A sum of squares for three coupled anharmonic coordinates

(a) A particle in three dimensions has H = −∇² + V with V = x⁴/4 + x²y²/2 + x²z²/4 + 4y⁴ + 4z⁴ + 9x² − y²/4 + z²/4 (ħ²/2m = 1). E₀ is its lowest energy. Enclose E₀ between a sum of squares and a Gaussian.
(b) As in (a), with V = x⁴/4 + x²y²/2 + x²z²/4 + 4y⁴ + 4z⁴ + 9x² − y² + z²/4.
(c) As in (a), with V = x⁴/4 + x²y²/2 + x²z²/4 + 4y⁴ + 4z⁴ + 9x² − 2y² + z²/4.

Bounds are rounded outwards (lower ones down, upper ones up). Gaps and percentages come from the rounded numbers as printed.

(a) For any real vector field W, H = ΣAᵢ†Aᵢ + U with Aᵢ = ∂ᵢ + Wᵢ and U = V + div W − |W|². So E₀ ≥ min U.

W = (2x, 2y, 2z) has div W = 6 and |W|² = 4x² + 4y² + 4z², so
  U = x⁴/4 + x²y²/2 + x²z²/4 + 4y⁴ + 4z⁴ + 5x² − 17y²/4 − 15z²/4 + 6
    = (1/4)(x² − y² − 7z²/2 + 2)² + (15/4)(y² − 7z²/30 − 13/30)² + (11/15)(z² − 11/16)² + x²y² + 2x²z² + 4x² + 1011/256
and E₀ ≥ 1011/256 > 3.94.

W = (3x, 3y/2, 3z/2) has div W = 6 and |W|² = 9x² + 9y²/4 + 9z²/4, so
  U = x⁴/4 + x²y²/2 + x²z²/4 + 4y⁴ + 4z⁴ − 5y²/2 − 2z² + 6
    = (1/4)(x² + y² + z²/2)² + (15/4)(y² − z²/30 − 1/3)² + (59/15)(z² − 125/472)² + 20041/3776
and E₀ ≥ 20041/3776 > 5.30.

Upper bound. Let ψ² be Gaussian with variances (α, β, δ) and mean 0, so that its kinetic energy is 1/(4α) + 1/(4β) + 1/(4δ). Here ⟨V⟩ = 3α²/4 + αβ/2 + αδ/4 + 12β² + 12δ² + 9α − β/4 + δ/4. With α = 3/20, β = 1/5 and δ = 1/5, E₀ ≤ (5/3 + 5/4 + 5/4) + (27/1600 + 3/200 + 3/400 + 12/25 + 12/25 + 27/20 − 1/20 + 1/20) = 31277/4800 < 6.52.

So 5.30 ≤ E₀ ≤ 6.52, a gap of 19% of the zero-point energy (6.42). Numerically (uncertified) E₀ ≈ 6.414. On the same scale the lower bounds 3.94 and 5.30 miss it by 39% and 17%, and the upper by 1.7%.

(b) W = (2x, 2y, 2z) has div W = 6 and |W|² = 4x² + 4y² + 4z², so
  U = x⁴/4 + x²y²/2 + x²z²/4 + 4y⁴ + 4z⁴ + 5x² − 5y² − 15z²/4 + 6
    = (1/4)(x² − y² − 7z²/2 + 2)² + (15/4)(y² − 7z²/30 − 8/15)² + (11/15)(z² − 71/88)² + x²y² + 2x²z² + 4x² + 2433/704
and E₀ ≥ 2433/704 > 3.45.

W = (3x, 3y/2, 3z/2) has div W = 6 and |W|² = 9x² + 9y²/4 + 9z²/4, so
  U = x⁴/4 + x²y²/2 + x²z²/4 + 4y⁴ + 4z⁴ − 13y²/4 − 2z² + 6
    = (1/4)(x² + y² + z²/2)² + (15/4)(y² − z²/30 − 13/30)² + (59/15)(z² − 253/944)² + 75721/15104
and E₀ ≥ 75721/15104 > 5.01.

Upper bound. Here ⟨V⟩ = 3α²/4 + αβ/2 + αδ/4 + 12β² + 12δ² + 9α − β + δ/4. With α = 1/6, β = 1/4 and δ = 1/4, E₀ ≤ (3/2 + 1 + 1) + (1/48 + 1/48 + 1/96 + 3/4 + 3/4 + 3/2 − 1/4 + 1/16) = 611/96 < 6.37.

So 5.01 ≤ E₀ ≤ 6.37, a gap of 22% of the zero-point energy (6.30). Numerically (uncertified) E₀ ≈ 6.235. On the same scale the lower bounds 3.45 and 5.01 miss it by 44% and 19%, and the upper by 2.1%.

(c) W = (2x, 2y, 2z) has div W = 6 and |W|² = 4x² + 4y² + 4z², so
  U = x⁴/4 + x²y²/2 + x²z²/4 + 4y⁴ + 4z⁴ + 5x² − 6y² − 15z²/4 + 6
    = (1/4)(x² − y² − 7z²/2 + 2)² + (15/4)(y² − 7z²/30 − 2/3)² + (11/15)(z² − 85/88)² + x²y² + 2x²z² + 4x² + 1865/704
and E₀ ≥ 1865/704 > 2.64.

W = (3x, 4y/3, 5z/3) has div W = 6 and |W|² = 9x² + 16y²/9 + 25z²/9, so
  U = x⁴/4 + x²y²/2 + x²z²/4 + 4y⁴ + 4z⁴ − 34y²/9 − 91z²/36 + 6
    = (1/4)(x² − z²/2)² + 4(y² − 17/36)² + (63/16)(z² − 26/81)² + x²y²/2 + x²z²/2 + 3428/729
and E₀ ≥ 3428/729 > 4.70.

Upper bound. Here ⟨V⟩ = 3α²/4 + αβ/2 + αδ/4 + 12β² + 12δ² + 9α − 2β + δ/4. With α = 1/6, β = 1/4 and δ = 1/4, E₀ ≤ (3/2 + 1 + 1) + (1/48 + 1/48 + 1/96 + 3/4 + 3/4 + 3/2 − 1/2 + 1/16) = 587/96 < 6.12.

So 4.70 ≤ E₀ ≤ 6.12, a gap of 23% of the zero-point energy (6.23). Numerically (uncertified) E₀ ≈ 5.979. On the same scale the lower bounds 2.64 and 4.70 miss it by 54% and 21%, and the upper by 2.3%.